A one-dimensional mixture of three Bose gases with contact repulsion

Spinless particles fill an infinite line, with ħ = 1, total density 1 and pair potentials λc δ(x − x′). We bound the ground-state energy per particle, E, at λ = 0.05, 0.1, 0.5 and 10.

Species | Density | Mass | c with A | c with B | c with C
A (boson) | 0.1 | 1 | 5 | 3 | 0
B (boson) | 0.3 | 2 | 3 | 4 | 2
C (boson) | 0.6 | 1 | 0 | 2 | 6

Bounds on E and e(γ) are rounded outwards (lower ones down, upper ones up). Gaps come from the printed numbers.

A Lieb–Liniger gas of density n, inverse mass μ and coupling g has the energy density μn³e(γ)/2, with γ = g/(μn). Here e rises from γ at weak coupling to π²/3, and is enclosed from its integral equation, at the unrounded γ. The lowest state of any symmetry is bosonic, so this is a lower bound for any set of species that share μ and g. Split H into such pieces, where the μ's of those that hold a species add to at most its 1/mass, and the g's of those that hold a pair to at most its λc. The pieces' energies add to a lower bound.

λ | Piece | n | μ | g | γ | e(γ) ≥ | Energy
0.05 | AB | 0.4 | 0.19 | 0.1 | 1.32 | 0.7847 | 0.00477
0.05 | BC | 0.9 | 0.31 | 0.1 | 0.358 | 0.2756 | 0.03114
0.05 | A | 0.1 | 0.81 | 0.15 | 1.85 | 0.9976 | 0.00040
0.05 | C | 0.6 | 0.69 | 0.2 | 0.483 | 0.3555 | 0.02649
So E ≥ 0.0628. Unused coupling: AB 0.05.
0.1 | AB | 0.4 | 0.17 | 0.2 | 2.94 | 1.336 | 0.00727
0.1 | BC | 0.9 | 0.329 | 0.2 | 0.675 | 0.4690 | 0.05624
0.1 | A | 0.1 | 0.83 | 0.3 | 3.61 | 1.501 | 0.00062
0.1 | C | 0.6 | 0.671 | 0.4 | 0.994 | 0.6359 | 0.04608
So E ≥ 0.1102. Unused coupling: AB 0.1.
0.5 | AB | 0.4 | 0.098 | 1 | 25.5 | 2.831 | 0.0089
0.5 | BC | 0.9 | 0.402 | 1 | 2.76 | 1.288 | 0.1887
0.5 | A | 0.1 | 0.902 | 1.5 | 16.6 | 2.629 | 0.0012
0.5 | C | 0.6 | 0.598 | 2 | 5.57 | 1.858 | 0.1200
So E ≥ 0.318. Unused coupling: AB 0.5.
10 | BC | 0.9 | 0.5 | 20 | 44.4 | 3.013 | 0.5491
10 | A | 0.1 | 1 | 50 | 500 | 3.263 | 0.0016
10 | C | 0.6 | 0.5 | 40 | 133 | 3.193 | 0.1724
So E ≥ 0.723. Unused coupling: AB 30, BB 20.

From above, a group of species shares one Lieb–Liniger wavefunction, with μ averaged over its particles and g over its pairs. Groups that overlap are independent, and add the mean field λc n n′ for each two of their species. Separate domains divide the line; n is then the density inside one, and its energy is weighted by its share.

λ | Group | Domain (share) | n | μ | g | γ | e(γ) ≤ | Energy
0.05 | AB | 1 (1) | 0.4 | 0.625 | 0.184375 | 0.738 | 0.5035 | 0.01007
0.05 | C | 1 (1) | 0.6 | 1 | 0.3 | 0.500 | 0.3660 | 0.03953
Mean field adds 0.01800, so E ≤ 0.0676.
0.1 | AB | 1 (1) | 0.4 | 0.625 | 0.36875 | 1.48 | 0.8522 | 0.01704
0.1 | C | 1 (1) | 0.6 | 1 | 0.6 | 1.00 | 0.6393 | 0.06904
Mean field adds 0.03600, so E ≤ 0.1221.
0.5 | AB | 1 (1) | 0.4 | 0.625 | 59/32 | 7.38 | 2.084 | 0.0417
0.5 | C | 1 (1) | 0.6 | 1 | 3 | 5.00 | 1.769 | 0.1911
Mean field adds 0.1800, so E ≤ 0.413.
10 | A | 1 (0.72) | 5/36 | 1 | 50 | 360 | 3.254 | 0.0031
10 | C | 1 (0.72) | 5/6 | 1 | 60 | 72.0 | 3.115 | 0.6490
10 | B | 2 (0.28) | 15/14 | 0.5 | 40 | 74.7 | 3.121 | 0.2687
So E ≤ 0.921.

Method | λ = 0.05 | λ = 0.1 | λ = 0.5 | λ = 10
E ≥, pieces of one species (0.02 s per λ) | 0.0454 | 0.0784 | 0.209 | 0.365
E ≥, pieces of up to two species (0.04 s) | 0.0628 | 0.1102 | 0.318 | 0.723
E ≥, pieces of up to three species (0.05 s) | 0.0628 | 0.1102 | 0.318 | 0.723
E ≤, all independent | 0.0680 | 0.1235 | 0.435 | 4.866
E ≤, one group | 0.0713 | 0.1311 | 0.453 | 1.271
E ≤, all apart | 0.1027 | 0.1845 | 0.578 | 1.278
E ≤, best grouping | 0.0676 | 0.1221 | 0.413 | 0.921
best gap/upper bound | 7.1% | 9.7% | 23% | 21%